Raising a lower bound for paired electrons, a few operators at a time: 6 electrons in 6 orbitals of the singlet [C]=C=N

The singlet C₂HN (SMILES [C]=C=N, with its heavy atoms numbered from the left). Bond lengths in Å: C1–C2 1.27; C2–N 1.24. We keep 6 electrons in 6 localized RHF/cc-pVDZ orbitals, and freeze the other 14. Filled in the mean field: 1 = π(C2–N), 2 = sp(C1), 3 = π(C1–C2). Empty: 4 = p(C1), 5 = π*(C2–N), 6 = π*(C1–C2).

We keep only the states in which every orbital is empty or holds a pair (seniority zero), so that each orbital is a pseudospin. Let b_p remove the pair from orbital p, and n_p = b_p†b_p. Operators on different orbitals commute, b_p b_p = 0 and b_p b_p† = 1 − n_p. Then H = Σ ε_p n_p + Σ_(p<q) [V_pq n_p n_q + K_pq (b_p†b_q + b_q†b_p)], where ε is the energy of a pair, V the repulsion of two pairs and K the exchange integral. It is defined by these rounded values, in millihartree, and any others are zero.
ε1 = −3898, ε2 = −4185, ε3 = −4306, ε4 = −3941, ε5 = −3116, ε6 = −3628
V12 = 975, V13 = 1386, V14 = 1130, V15 = 1724, V16 = 1513, V23 = 1569, V24 = 2018, V25 = 953, V26 = 1584, V34 = 1737, V35 = 1426, V36 = 1636, V45 = 1153, V46 = 1734, V56 = 1582
K12 = 5, K13 = 9, K14 = 35, K15 = 153, K16 = 11, K23 = 35, K24 = 89, K25 = 6, K26 = 51, K34 = 16, K35 = 9, K36 = 130, K45 = 13, K46 = 16, K56 = 13

E₀ is the lowest energy of this H for 3 pairs. Leaving out states can only raise the energy, so a lower bound for this H is not one for the whole active space. ⟨H⟩ is linear in the moments, the expectation values of normal-ordered products. As H is real, we can take the state to be real, so that a product and its adjoint have the same moment. Minimizing ⟨H⟩ over all values of the moments that meet a chosen set of necessary conditions is a semidefinite program, and gives a lower bound (the moment or sum-of-squares hierarchy, or bootstrap).

The conditions that we impose are:
- Products of occupations have the moments of some probability distribution over determinants with 3 pairs. Any other moment has the box bounds ±0.5.
- The square O†O has ⟨O†O⟩ ≥ 0 for every real combination O of the operators in a chosen basis, so that their moment matrix ⟨A†B⟩ is positive semidefinite. The basis can hold products of b, b† and n on up to two orbitals. The matrix has a block for each change in the number of pairs: b (with nb), b† (with nb†), b†b (with 1, n and nn), bb and b†b†. A moment enters the program when it first appears in H or in a condition, so a larger basis can bring new unknowns. So we test a candidate on the known part of its matrix, leaving out the operators whose products with it are new moments.

This H is small enough to diagonalize, so we do that first. To make a trial state, we take the main kets of the exact lowest state, and optimize and round their amplitudes. This trial state, which we don't normalize, gives an upper bound. Its kets list the orbitals that hold a pair.
ψ = 100|1 2 3⟩ − 18|2 3 5⟩ − 15|1 3 4⟩ − 15|1 2 6⟩ − 4|1 3 6⟩ + 3|3 4 5⟩ + 3|2 5 6⟩ − 2|2 3 4⟩ + 2|1 4 6⟩
Its energy is U ≈ −8522.943, and its correlation energy, counted from its first ket, is 64. The orbitals hold 1.94, 1.95, 1.96, 0.04, 0.06 and 0.05 electrons. By the gap we mean U minus the lower bound, and by a gain or loss a rise or fall of the lower bound. We also use E₀ to judge our progress and decide when to stop.

We start with these operators in the basis:
Block b: b1, b2, b3, b4, b5, b6
The bound is then −8558.4.

At each step we look for single operators or small groups that would rule out the current minimizer, and shortlist them, mainly by cheap estimates that use ψ. We try each candidate by solving again, and keep the one that raises the bound most per operator. Those that we show or work through are picked afterwards: the winner, and a sample that favours large gains and violations. Choices are made before rounding, and ties or very near ties are broken arbitrarily. Gains, losses and computed bounds follow from the rounded gaps, so a very small gain or loss shows as zero. Moments, matrix entries, weights and other diagnostics are each rounded from unrounded values, so they can disagree in the last digits, or show as zero when small. Numbers are computed in floating point unless they are called proved. Proved bounds are rounded outwards, and the windows between them come from the printed numbers, as do percentages. By the minimizer we mean the optimal moments, taken near their analytic centre if they aren't unique.

The dual solution is a certificate: it writes ⟨H⟩ as the bound plus nonnegative terms, such as weighted squares. A term's slack is its value in ψ, so the slacks add up to the gap and show where the bound, or ψ, falls short. In a tight certificate, an operator's square can therefore have a large weight only if the operator nearly annihilates ψ. A certificate's split into squares isn't unique, so squares that we quote in different places can come from different splits. In tables, O combines the new operators, and perhaps some already in the basis, so that its square has a negative average at the minimizer.

Step 1. The gap is 35.5. We try 20 candidates, and show 9.
The off-diagonal moments that lower the minimizer's energy most, relative to ψ, are ⟨b2†b3⟩ = −0.5 (0.01 in ψ; coefficient 70 in ⟨H⟩, counting every term with this moment), ⟨b1†b3⟩ = −0.5 (0.00 in ψ; coefficient 18 in ⟨H⟩), ⟨b1†b4⟩ = −0.12 (−0.02 in ψ; coefficient 70 in ⟨H⟩) and ⟨b2†b4⟩ = −0.173 (−0.146 in ψ; coefficient 178 in ⟨H⟩).
add | O | ⟨O†O⟩ | in ψ | gain
n2, b2†b3 | b2†b3 + 0.4 n2 | −0.24 | 0.18 | 16.1
n2, b2†b3, n2n3 | b2†b3 + 0.7 n2 − 0.5 n2n3 | −0.64 | 0.080 | 23.9
n2b3 | b3 − 0.9 n2b3 + 0.4 b2 | −0.23 | 0.19 | 16.1
n2b4 | b4 − 0.6 n2b4 + 0.2 b2 | −0.024 | 0.0025 | 0.3
n3b2 | b2 − 0.9 n3b2 + 0.5 b3 | −0.20 | 0.28 | 13.0
b2†, b3† | b2† + b3† | −1.0 | 0.06 | 23.5
b3†, n3b2† | b3† + n3b2† | −1.0 | 0.06 | 23.9
n1b3†, n3b1† | n1b3† + n3b1† | −1.0 | 0.05 | 5.1
n2b3†, n3b2† | n2b3† + n3b2† | −1.0 | 0.06 | 23.9
We keep n2b3. To see why n2b3 and b3 go together, note that n2b3|1 2 3⟩ = b3|1 2 3⟩. So this ket of ψ is annihilated by n2b3 − b3. Its square averages to 0.023 in ψ, against 1.0 for n2b3 alone. The new certificate has n2b3 in the square of b3 − n2b3 + 0.22 b2, with weight 112.

Step 2. The gap is 19.43. We try 20 candidates, and show 9.
Terms with most slack, taking at most one from each block: the square of b3 − 0.9 n2b3 + 0.57 b6 + 0.57 b4 + … with weight 122 has 9.1; 10(0.5 + ⟨b1†b3⟩) has 5.1.
(a) The minimizer has ⟨b2†b3⟩ = −0.21 (0.01 in ψ; coefficient 70 in ⟨H⟩), ⟨n2⟩ = 0.95, ⟨n3⟩ = 0.98 and ⟨n2n3⟩ = 0.932. For O = b2 + 0.9 b3 − 0.9 n2b3 − 0.9 n3b2,
⟨O†O⟩ = ⟨n2⟩ + 0.81⟨n3⟩ + 1.62⟨n2n3⟩ + 1.8⟨b2†b3⟩ − 3.42⟨n2n3⟩ = 0.95 + 0.79 + 1.51 − 0.38 − 3.19 = −0.32, against 0.060 in ψ.
Adding n3b2 would bring in 4 new moments. It gains 7.87.
(b) The minimizer has ⟨b1†b3⟩ = −0.5 (0.00 in ψ; coefficient 18 in ⟨H⟩), ⟨n1⟩ = 0.97 and ⟨n1n3⟩ = 0.95. For O = b3†b1 − 0.6 n1 + 0.8,
⟨O†O⟩ = [⟨n1⟩ − ⟨n1n3⟩] + 0.36⟨n1⟩ + 0.64 + 1.6⟨b1†b3⟩ − 0.96⟨n1⟩ = 0.02 + 0.35 + 0.64 − 0.80 − 0.93 = −0.72, against 0.080 in ψ.
Adding the constant, n1 and b3†b1 gains 4.82.
Gains from other candidates: b1†b2 and b3†b2 → 3.53; n1b2 → 1.84; n2b1 → 1.59; n4b3 → 5.36; b1† and b3† → 4.82; b1† and n1b3† → 4.82; n1b3† and n3b1† → 4.82.
We keep n3b2. Note that n3b2|1 2 3⟩ = b2|1 2 3⟩. So this ket of ψ is annihilated by n3b2 − b2. Its square averages to 0.022 in ψ, against 1.0 for n3b2 alone. The new certificate has n3b2 in the square of b3 − n2b3 + 0.64 b2 − 0.64 n3b2, with weight 38.

Step 3. The gap is 11.56. We try 21 candidates, and show 9.
Terms with most slack: 10(0.5 + ⟨b1†b3⟩) has 5.2; the square of b4 + 0.99 b6 + 0.46 b3 + 0.4 b2 + … with weight 198 has 2.0; 3.7(0.5 − ⟨b1†b2⟩) has 1.9.
(a) The minimizer has ⟨b1†b3⟩ = −0.5 (0.00 in ψ; coefficient 18 in ⟨H⟩), ⟨n1⟩ = 0.97, ⟨n3⟩ = 0.96 and ⟨n1n3⟩ = 0.94. For O = n1b3† + n3b1†,
⟨O†O⟩ = [⟨n1⟩ − ⟨n1n3⟩] + [⟨n3⟩ − ⟨n1n3⟩] + 2⟨b1†b3⟩ = 0.03 + 0.02 − 1.00 = −0.95, against 0.05 in ψ.
Adding n1b3† and n3b1† would constrain ⟨b1†b3⟩, whose box-bound term has slack 5.2. They gain 4.97.
(b) For O = b3 − 0.9 n1b3 + 0.5 b1,
⟨O†O⟩ = ⟨n3⟩ + 0.81⟨n1n3⟩ + 0.25⟨n1⟩ − 1.8⟨n1n3⟩ + ⟨b1†b3⟩ = 0.96 + 0.76 + 0.24 − 1.69 − 0.50 = −0.23, against 0.28 in ψ.
Adding n1b3 would bring in 4 new moments. It gains 3.81.
Gains from other candidates: the constant, n1 and b3†b1 → 4.87; n1b2 → 1.29; n3b1 → 3.33; b1† and b3† → 4.77; b1† and n1b3† → 4.87; b3† and n3b1† → 4.91; n1b2† and n2b1† → 1.78.
We keep n1b3. Note that n1b3|1 2 3⟩ = b3|1 2 3⟩. So this ket of ψ is annihilated by n1b3 − b3. Its square averages to 0.031 in ψ, against 0.95 for n1b3 alone. The new certificate has n1b3 in the square of b3 − 0.9 n1b3 + 0.19 b1 − 0.11 n2b3 + …, with weight 30.

Step 4. The gap is 7.75. We try 23 candidates, and show 9.
(a) The minimizer has ⟨b1†b3⟩ = −0.16 (0.00 in ψ; coefficient 18 in ⟨H⟩), ⟨n1⟩ = 0.97, ⟨n3⟩ = 0.96 and ⟨n1n3⟩ = 0.93. For O = n1b3† + n3b1†,
⟨O†O⟩ = [⟨n1⟩ − ⟨n1n3⟩] + [⟨n3⟩ − ⟨n1n3⟩] + 2⟨b1†b3⟩ = 0.04 + 0.03 − 0.32 = −0.25, against 0.052 in ψ.
Adding n1b3† and n3b1† gains 1.16.
(b) The minimizer has ⟨b1†b2⟩ = 0.5 (0.00 in ψ; coefficient 10 in ⟨H⟩), ⟨n2⟩ = 0.97 and ⟨n1n2⟩ = 0.94. For O = b2 − 0.9 n1b2 − 0.5 b1,
⟨O†O⟩ = ⟨n2⟩ + 0.81⟨n1n2⟩ + 0.25⟨n1⟩ − 1.8⟨n1n2⟩ − ⟨b1†b2⟩ = 0.97 + 0.76 + 0.24 − 1.69 − 0.50 = −0.22, against 0.28 in ψ.
Adding n1b2 would bring in the new moments ⟨n1b2†b4⟩, ⟨n1b2†b5⟩ and ⟨n1b2†b6⟩. It gains 1.37.
Gains from other candidates: the constant, n1 and b2†b1 → 1.42; n2b1 → 0.97; n3b1 → 1.16; b1† and b2† → 1.42; b1† and n1b2† → 1.42; b2† and n2b1† → 1.42; n1b2† and n2b1† → 1.42.
We keep n1b2. Note that n1b2|1 2 3⟩ = b2|1 2 3⟩. So this ket of ψ is annihilated by n1b2 − b2. Its square averages to 0.031 in ψ, against 0.95 for n1b2 alone. The new certificate has n1b2 in the square of n1b3 + 0.95 b2 − 0.55 n2b3 − 0.46 n1b2 + …, with weight 17.

Step 5. The gap is 6.38. We try 22 candidates, and show 7.
Terms with most slack: the square of b4 + 0.57 b6 + 0.46 b3 + 0.39 b5 + … with weight 197 has 2.9.
(a) The minimizer has ⟨b1†b3⟩ = −0.17 (0.00 in ψ; coefficient 18 in ⟨H⟩), ⟨n1⟩ = 0.97, ⟨n3⟩ = 0.97 and ⟨n1n3⟩ = 0.94. For O = b1†b3 + 0.8 n1 − 0.7 n1n3,
⟨O†O⟩ = [⟨n3⟩ − ⟨n1n3⟩] + 0.64⟨n1⟩ + 0.49⟨n1n3⟩ + 1.6⟨b1†b3⟩ − 1.12⟨n1n3⟩ = 0.03 + 0.62 + 0.46 − 0.27 − 1.05 = −0.21, against 0.054 in ψ.
Adding n1, b1†b3 and n1n3 gains 0.99.
(b) The minimizer has ⟨n1n3⟩ = 0.935. For O = b1 + b3 − 0.9 n1b3 − 0.9 n3b1,
⟨O†O⟩ = ⟨n1⟩ + ⟨n3⟩ + 1.62⟨n1n3⟩ + 2⟨b1†b3⟩ − 3.6⟨n1n3⟩ = 0.97 + 0.97 + 1.51 − 0.34 − 3.37 = −0.26, against 0.071 in ψ.
Adding n3b1 would bring in the new moments ⟨n3b1†b4⟩, ⟨n3b1†b5⟩ and ⟨n3b1†b6⟩. It gains 1.01.
Gains from other candidates: n3b6 → 0.75; n5b3 → 1.14; b1† and b3† → 0.86; n1b3† and n3b1† → 0.99; b1†b3† and b1†b5† → 1.19.
We keep n5b3.

Step 6. The gap is 5.24. We try 26 candidates, and show 9.
(a) The minimizer has ⟨b1†b2⟩ = 0.18 (0.00 in ψ; coefficient 10 in ⟨H⟩), ⟨n1⟩ = 0.97, ⟨n2⟩ = 0.98 and ⟨n1n2⟩ = 0.95. For O = n1b2† − n2b1†,
⟨O†O⟩ = [⟨n1⟩ − ⟨n1n2⟩] + [⟨n2⟩ − ⟨n1n2⟩] − 2⟨b1†b2⟩ = 0.02 + 0.03 − 0.36 = −0.31, against 0.048 in ψ.
Adding n1b2† and n2b1† gains 0.56.
(b) For O = b2†b1 − 0.7 n2 + 0.7 n1n2,
⟨O†O⟩ = [⟨n1⟩ − ⟨n1n2⟩] + 0.49⟨n2⟩ + 0.49⟨n1n2⟩ − 1.4⟨b1†b2⟩ − 0.98⟨n1n2⟩ = 0.02 + 0.48 + 0.47 − 0.25 − 0.93 = −0.21, against 0.034 in ψ.
Adding b2†b1, n2 and n1n2 gains 0.56.
Gains from other candidates: n2b1 → 0.56; n2b5 → 0.57; n2b6 → 0.10; n3b1 → 0.12; n3b4 → 0.05; n5b2 → 0.58; b1†b2† and b1†b5† → 0.64.
We keep n5b2. The new certificate has n5b2 in the square of b2 − 0.98 n5b2 − 0.97 n1b2 + 0.11 b5 + …, with weight 91.

Step 7. The gap is 4.66. We try 26 candidates, and show 10.
Terms with most slack: the square of b4 + 0.94 b6 + 0.57 b3 + 0.35 b2 + … with weight 215 has 2.1; 322⟨n1n3n6⟩ has 0.5.
(a) The minimizer has ⟨n3b2†b6⟩ = −0.056 (−0.037 in ψ; coefficient 0 in ⟨H⟩), ⟨n3n6⟩ = 0.0004 (0.0015 in ψ) and ⟨n2n3⟩ = 0.94. For O = n3b6 + 0.06 n3b2,
⟨O†O⟩ = ⟨n3n6⟩ + 0.0036⟨n2n3⟩ + 0.12⟨n3b2†b6⟩ = 0.0004 + 0.0034 − 0.0067 = −0.0029, against 0.00048 in ψ.
Adding n3b6 would bring in 5 new moments. It gains 0.34.
(b) The minimizer has ⟨b2†b3⟩ = −0.026 (0.006 in ψ; coefficient 70 in ⟨H⟩). For A = b3†b5†, B = b2†b5† and C = b5†b6†,
⟨A†A⟩ = 1 − ⟨n3⟩ − ⟨n5⟩ + ⟨n3n5⟩ = 0.026
⟨A†B⟩ = ⟨b2†b3⟩ − ⟨n5b2†b3⟩ = −0.021, ⟨B†B⟩ = 1 − ⟨n2⟩ − ⟨n5⟩ + ⟨n2n5⟩ = 0.018
⟨A†C⟩ = ⟨b3†b6⟩ − ⟨n5b3†b6⟩ = −0.15, ⟨B†C⟩ = ⟨b2†b6⟩ − ⟨n5b2†b6⟩ = −0.05, ⟨C†C⟩ = 1 − ⟨n5⟩ − ⟨n6⟩ + ⟨n5n6⟩ = 0.94
So O = A + 0.8B + 0.2C has ⟨O†O⟩ = −0.034, against 0.014 in ψ.
Adding b2†b5†, b3†b5† and b5†b6† gains 0.49.
Gains from other candidates: b2†b1, b3†b1 and b6†b1 → 0.49; n1b4 → 0.04; n2b6 → 0.12; n3b1 → 0.11; n3b4 → 0.04; b2†, n2b3† and n2b4† → 0.99; n2b3†, n3b2† and n2b4† → 0.96; n2b3†, n3b2† and n3b4† → 0.99.
We keep n3b6. Note that n3b6|1 3 6⟩ = n3b2|1 2 3⟩. These kets have amplitudes −4 and 100 in ψ, so they cancel in n3b6 + 0.04 n3b2. Its square averages to 0.000049 in ψ, against 0.0015 for n3b6 alone. The new certificate has n3b6 in the square of n3b6 − 0.43 b6 − 0.09 n5b3 + 0.07 n3b2 + …, with weight 1360.

Step 8. The gap is 4.32. We try 22 candidates.
Off the diagonal, the energy is lowered most by ⟨b1†b4⟩ = −0.06 (−0.02 in ψ; coefficient 70 in ⟨H⟩), ⟨b2†b4⟩ = −0.160 (−0.146 in ψ; coefficient 178 in ⟨H⟩), ⟨b2†b3⟩ = −0.024 (0.006 in ψ; coefficient 70 in ⟨H⟩) and ⟨b3†b6⟩ = −0.150 (−0.146 in ψ; coefficient 260 in ⟨H⟩).
As a check, we then solve for each operator not yet in block b, with these gains: n1b4 → 0.05; n1b5 → 0.01; n1b6 → 0.46; n2b1 → 0.13; n2b4 → 0.13; n2b5 → 0.15; n2b6 → 0.16; n3b1 → 0.40; n3b4 → 0.05; n3b5 → 0.15; n4b1 → 0.00; n4b2 → 0.01; n4b3 → 0.08; n4b5 → 0.00; n4b6 → 0.00; n5b1 → 0.03; n5b4 → 0.11; n5b6 → 0.02; n6b1 → 0.00; n6b2 → 0.01; n6b3 → 0.00; n6b4 → 0.00; n6b5 → 0.00.
The best of these is also the best of our candidates. We keep n1b6. The new certificate has n1b6 in the square of n1b6 − 0.51 b6 + 0.17 n3b6 + 0.15 n1b3 + …, with weight 1531.

Step 9. The gap is 3.86. We try 24 candidates, and show 9.
(a) The minimizer has ⟨b2†b3⟩ = −0.025 (0.006 in ψ; coefficient 70 in ⟨H⟩), ⟨n2⟩ = 0.982, ⟨n2n3⟩ = 0.95, ⟨n2n4⟩ = 0.01, ⟨b2†b4⟩ = −0.158 and ⟨n2b3†b4⟩ = −0.02. For O = b2† + 0.5 n2b3† + 0.2 n2b4†,
⟨O†O⟩ = [1 − ⟨n2⟩] + 0.25[⟨n2⟩ − ⟨n2n3⟩] + 0.04[⟨n2⟩ − ⟨n2n4⟩] + ⟨b2†b3⟩ + 0.4⟨b2†b4⟩ + 0.2⟨n2b3†b4⟩ = 0.018 + 0.008 + 0.039 − 0.025 − 0.063 − 0.004 = −0.027, against 0.015 in ψ.
Adding b2†, n2b3† and n2b4† gains 0.96.
(b) The minimizer has ⟨n4n5⟩ = 0.0124 (0.001 in ψ), ⟨n4⟩ = 0.0292 and ⟨n5b2†b4⟩ = −0.005. For O = b4 − 0.7 n5b4 + 0.16 b2,
⟨O†O⟩ = ⟨n4⟩ + 0.49⟨n4n5⟩ + 0.0256⟨n2⟩ − 1.4⟨n4n5⟩ + 0.32⟨b2†b4⟩ − 0.224⟨n5b2†b4⟩ = 0.0292 + 0.0061 + 0.0251 − 0.0174 − 0.0506 + 0.0011 = −0.0065, against 0.00087 in ψ.
Adding n5b4 would bring in 8 new moments. It gains 0.09.
Gains from other candidates: n2 and b2†b4 → 0.06; n1b4 → 0.05; n2b4 → 0.10; n3b4 → 0.05; b3†, n3b2† and n2b4† → 0.92; b4†, n2b3† and n3b2† → 0.92; n2b3†, n3b2† and n3b4† → 0.95.
We keep b2†, n2b3† and n2b4†. The new certificate has n2b4† in the square of b2† + 0.66 n2b3† + 0.16 n2b4†, with weight 37.

Step 10. The gap is 2.896. We try 32 candidates, and show 7.
Terms with most slack: the square of b4 + 0.43 b6 + 0.31 b3 + 0.27 b5 + … with weight 438 has 1.4; the square of b2† + 0.66 n2b3† + 0.16 n2b4† with weight 37 has 0.7.
add | O | ⟨O†O⟩ | in ψ | gain
n3b4 | n3b4 + 0.15 n3b2 | −0.0077 | 0.00039 | 0.014
n2b1† | n2b3† + 0.8 n2b1† | −0.058 | 0.042 | 0.012
n3b1† | n2b3† + 0.8 n3b1† | −0.059 | 0.042 | 0.011
n1b6† | n2b3† + 0.2 n1b6† | −0.0081 | 0.0040 | 0.165
n5b2† | n5b2† + 0.5 n2b3† | −0.0042 | 0.0062 | 0.016
n2b6† | n2b3† + 0.2 n2b6† | −0.0091 | 0.0024 | 0.197
b1†b3†, b1†b5† | b1†b5† − 0.9 b1†b3† | −0.0035 | 0.0010 | 0.074
We keep n2b6†.

Step 11. The gap is 2.699. We try 29 candidates, and show 7.
Slack in each block or other part of the certificate, leaving out any that rounds to zero: determinants 0.19, b 2.11, b† 0.40.
add | O | ⟨O†O⟩ | in ψ | gain
b4†b6, n2n4 | b4†b6 − n2n4 | −1.0 | 0.02 | 0.553
n2b4 | b6 − n2b4 | −1.0 | 0.02 | 0.574
n2b6 | b4 − n2b6 | −0.94 | 0.044 | 0.588
b1† | b1† + n2b3† | −0.055 | 0.054 | 0.007
n3b1† | n3b1† + n2b3† | −0.059 | 0.053 | 0.006
b2b4, b2b6 | b2b4 − b2b6 | −1.0 | 0.02 | 0.553
b2†b4†, b2†b6† | b2†b4† + b2†b6† | −0.95 | 0.034 | 0.539
We keep n2b6.

Step 12, showing only what we keep:
step | gap | add | O | ⟨O†O⟩ | in ψ | gain
12 | 2.111 | n3b1 | b1 − n3b1 + 0.8 n2b3 − 0.7 n1b3 | −0.030 | 0.061 | 0.111

Step 13. The gap is 2.000. We try 26 candidates, and show 6.
Slack by part: determinants 0.29, b 1.70, b† 0.01.
Terms with most slack: the square of b4 + 0.35 b6 + 0.26 b5 + 0.13 b2 + … with weight 485 has 1.2; 684⟨n2n3n4⟩ has 0.25.
Gains from some candidates: n1b4 → 0.061; n3b4 → 0.054; n5b4 → 0.020; b5† and n3b1† → 0.032; n1b2† → 0.013; b1b3, b1b5 and b3b5 → 0.103.
A larger group can help where its members can't. So when progress is slow, we may also add many of a block's operators at once, and repeatedly drop those that the certificate needs least. Of the groups along the way that are small enough for one step (never over 14) and keep over 15% of the gain that the pruning starts with, we take the one that gains most per operator. Blocks that lack fewer than four operators are left out. A dash means that the operators added gain too little to be worth pruning, or that pruning left no such group. In block b†b the pruning starts from only 40 of the missing operators.
block | missing operators | gain from all | group left by pruning | its gain | per operator
b†b | 52 | 1.537 | b1†b2, b1†b4, b1†b5, b2†b1, b2†b3, b2†b5, b3†b2, b4†b1, b4†b5, b5†b2, n1n2, n1n4, n2n4, n3n4 | 0.793 | 0.057
b | 20 | 1.413 | n2b1, n2b4, n3b4, n4b6, n6b2 | 1.236 | 0.247
b† | 32 | 1.537 | b6†, n2b1†, n3b1†, n1b4†, n4b1†, n1b5†, n5b1†, n3b2†, n3b4†, n6b3†, n5b4†, n4b6†, n6b4† | 1.260 | 0.097
bb | 15 | 0.174 | b1b3, b2b3, b3b4 | 0.054 | 0.018
b†b† | 15 | 0.145 | – | – | –
We keep n2b1, n2b4, n3b4, n4b6 and n6b2.

Steps 14 and 15, showing only what we keep:
step | gap | add | O | ⟨O†O⟩ | in ψ | gain
14 | 0.764 | n1b4 | n3b4 + 0.7 b4 − 0.7 n1b4 + 0.15 n3b2 + 0.04 b1 | −0.0011 | 0.00068 | 0.044
15 | 0.720 | n5b4 | b4 − 0.7 n5b4 + 0.15 b2 − 0.14 b5 − 0.1 n5b2 + 0.01 n1b3 | −0.00012 | 0.00019 | 0.041

With 21 operators added, the bound is −8523.622 and the gap is 0.679. We stop here, because little is left to gain in this way.

Gains from completing one block: b†b → 0.216; b → 0.092; b† → 0.216; bb → 0.083; b†b† → 0.157.
Putting every allowed operator into the basis would leave a gap of 0.463.

To see which of the first 14 choices still matter, we take each out of the final basis in turn:
operators | gain when added | loss if removed now
n2b3 | 16.1 | 0.018
n3b2 | 7.87 | 0.090
n1b3 | 3.81 | 0.532
n1b2 | 1.37 | 0.013
n5b3 | 1.14 | 0.217
n5b2 | 0.58 | 0.011
n3b6 | 0.34 | 0.022
n1b6 | 0.46 | 0.027
b2†, n2b3†, n2b4† | 0.96 | 1.575
n2b6† | 0.197 | 0.768
n2b6 | 0.588 | 0.032
n3b1 | 0.111 | 0.215
n2b1, n2b4, n3b4, n4b6, n6b2 | 1.236 | 0.446
n1b4 | 0.044 | 0.051

The sum-of-squares certificate for the conditions that we chose, rounded to rational numbers and verified in exact arithmetic, proves E₀ ≥ −8523.622. These are some of its main squares:
weight | operator | slack
1143 | n3b6 − 0.42 b6 − 0.2 n4b6 + 0.18 n3b4 + … | 0.08
876 | b4 − 0.5 n1b4 − 0.35 n5b4 + 0.34 n2b6 + … | 0.14
836 | b6 − 0.53 n2b6 − 0.35 n4b6 − 0.16 n2b4 + … | 0.06
829 | b5 + 0.18 b1 + 0.08 n5b4 + 0.04 n5b3 + … | 0.20
510 | n3b4 − 0.36 n1b4 − 0.23 n5b4 − 0.21 n2b6 + … | 0.05
386 | n2b6 − 0.4 n2b4 + 0.29 n1b4 − 0.18 b2 + … | 0.03

With the trial state, we have proved −8523.622 ≤ E₀ ≤ −8522.943, a window of 0.679, or 1.1% of ψ's correlation energy. Our earlier diagonalization gave E₀ ≈ −8523.406, so the lower bound is off by 0.216 and the upper by 0.463.